Five neutrons in the 1g9/2 shell with a Gaussian force: bounds on the ground state

Five neutrons occupy one j = 9/2 orbit, a finite basis of 10 states, as in the simplest model of ²¹³Pb on a ²⁰⁸Pb core. In MeV,
H = −2 n₀ − 0.95 n₂ − 0.5 n₄ − 0.31 n₆ − 0.22 n₈,
where n_J counts the pairs of angular momentum J = 0, 2, …, 8. The pair energies come, scaled and rounded, from an attraction ∝ exp(−r²/μ²) that acts only in even partial waves, with μ = 1 in units of the oscillator length. Bound E, the lowest of the 20 levels with any total spin I.

Bounds are rounded outwards (lower ones down, upper ones up), and the certificate's collected terms down. Gaps and percentages come from the printed numbers.

⟨H⟩ depends only on the mean n_J ≥ 0, so minimizing it under any conditions that every state obeys bounds E from below. There are 5·4/2 = 10 pairs, so E ≥ 10·(−2) = −20. That minimum has n₀ = 10.

The square of the rank-k multipole operator (k = 1, …, 9) can't be negative. Recoupled into pairs, it is G_k = 5 + 2 Σ R_k(J) n_J ≥ 0, with R_k(J) = −10{9/2 9/2 J; 9/2 9/2 k} (a 6j symbol). With v particles unpaired (the seniority), the quasi-spin Casimir gives n₀ = (5 − v)(7 − v)/20. The levels divide into 1 with v = 1, 9 with v = 3 and 10 with v = 5, so n₀ ≤ 6/5.

Of these 10 inequalities the minimum violates six. Each step imposes the violated one that raises the bound most. Only the closest runners-up are named, and bounds come from the unrounded minima.
1. G₉ = 5 − (4862 n₀ + 2652 n₂ + 612 n₄ + 51 n₆ + n₈)/2431 is −15 there. Imposing G₉ ≥ 0 gives E ≥ −7.20, at n₀ ≈ 2.42 and n₆ ≈ 7.58. In its place, n₀ ≤ 6/5 would give −10.76, G₁ (which was −15) would give −10.83 and G₃ (which was −15) would give −11.99.
2. G₇ = 5 − (43758 n₀ − 21216 n₂ + 11288 n₄ + 12597 n₆ + 927 n₈)/21879 is −4.20 there. Imposing G₇ ≥ 0 gives E ≥ −6.86, at n₀ = 37/40, n₂ = 33/32 and n₄ ≈ 8.044. In its place, n₀ ≤ 6/5 would give −7.01, G₁ (which was −2.1) would give −7.07 and G₅ (which was −1.7) would give −7.17.
3. G₁ = 5 − (198 n₀ + 174 n₂ + 118 n₄ + 30 n₆ − 90 n₈)/99 is −8.25 there. Imposing G₁ ≥ 0 gives E ≥ −6.72, at n₀ = 7/4, n₂ ≈ 0.544, n₄ ≈ 3.59 and n₈ = 255/62. In its place, G₈ (which was −0.50) would give −6.84.
4. Imposing n₀ ≤ 6/5 gives E ≥ −6.40, at n₀ = 6/5, n₂ ≈ 1.72, n₄ ≈ 2.86 and n₈ ≈ 4.22.
5. G₃ = 5 − (858 n₀ + 299 n₂ − 347 n₄ − 160 n₆ + 420 n₈)/429 is −0.417 there. Imposing G₃ ≥ 0 gives E ≥ −6.32, at n₀ = 6/5, n₂ ≈ 1.512, n₄ ≈ 3.126 and n₈ ≈ 4.162.
Now all 10 hold, and G₉ and G₇ are no longer tight. For a certificate, subtract the conditions with rounded multipliers, collect terms, and give all 10 pairs the lowest coefficient:
H ≥ H − 0.294 G₁ − 0.733 (6/5 − n₀) − 0.189 G₃
≥ −3.2946 − 0.3010 n₀ − 0.3016 n₂ − 0.3025 n₄ − 0.2914 n₆ − 0.3023 n₈
≥ −3.2946 − 10·0.3025 ≥ −6.32.
Leaving out one group at a time, the linear program falls to −10.47 without the odd-rank G_k and to −6.72 without seniority, and can spare the even-rank G_k.

Trial states in this sector bound E from above. The best vector in 20 determinants (7 ms), with n_J ≈ 1.20, 1.00, 1.82, 2.57, 3.41, gives E ≤ −5.80. (The state of seniority 1 does as well, to two decimals.) The best vector's excess of 0.52 MeV over −6.32 comes from the certificate's terms (multiplier times value in the unrounded state), led by 0.294·1.00 for G₁ (57%), 0.189·1.00 for G₃ (36%) and 0.0111·2.57 for n₆ (5%). The other 2% is rounding and smaller terms.

For O of the form a†a†a† (T1) or a†a†a (T2), the three-body terms of O†O + OO† ≥ 0 cancel, which leaves 22 matrix conditions on the n_J, of size ≤ 5. Step 5 violates 13, above all T2 at rank 3/2. That one implies 22 n₀ + 8 n₂ + 45 n₄ + 222 n₆ − 122 n₈ ≥ 0, where step 5 has −329, and this cut alone gives −6.30. With all 22, a minimum (uncertified) has n_J ≈ 1.20, 1.56, 1.80, 2.09, 3.34.
conditions | E ≥ | gap | time
sum rules | −20.00 | 904% | <1 ms
linear program | −6.32 | 33% | <1 ms
+ T1 | −6.30 | 32% | 20 ms
+ T2 | −6.18 | 24% | 40 ms
Gaps to the upper bound are shares of the 1.57 MeV of binding below −4.23, the mean energy of all states. So −6.18 ≤ E ≤ −5.80 MeV, with the lower bound from the T2 row, whose own certificate isn't printed.

Adding ⟨H⟩ ≤ −5.8 and extremizing each n_J encloses its mean in the true lowest state.
J | linear program | + T1, T2
0 | 0.49 to 1.20 | 0.80 to 1.20
2 | 0.13 to 3.17 | 0.59 to 2.07
4 | 0.00 to 4.88 | 0.98 to 3.46
6 | 0.00 to 5.95 | 1.45 to 4.36
8 | 1.58 to 4.80 | 2.18 to 3.86
An average state has n₀ = 2/9, so the lowest one has at least 3.6 times as many J = 0 pairs.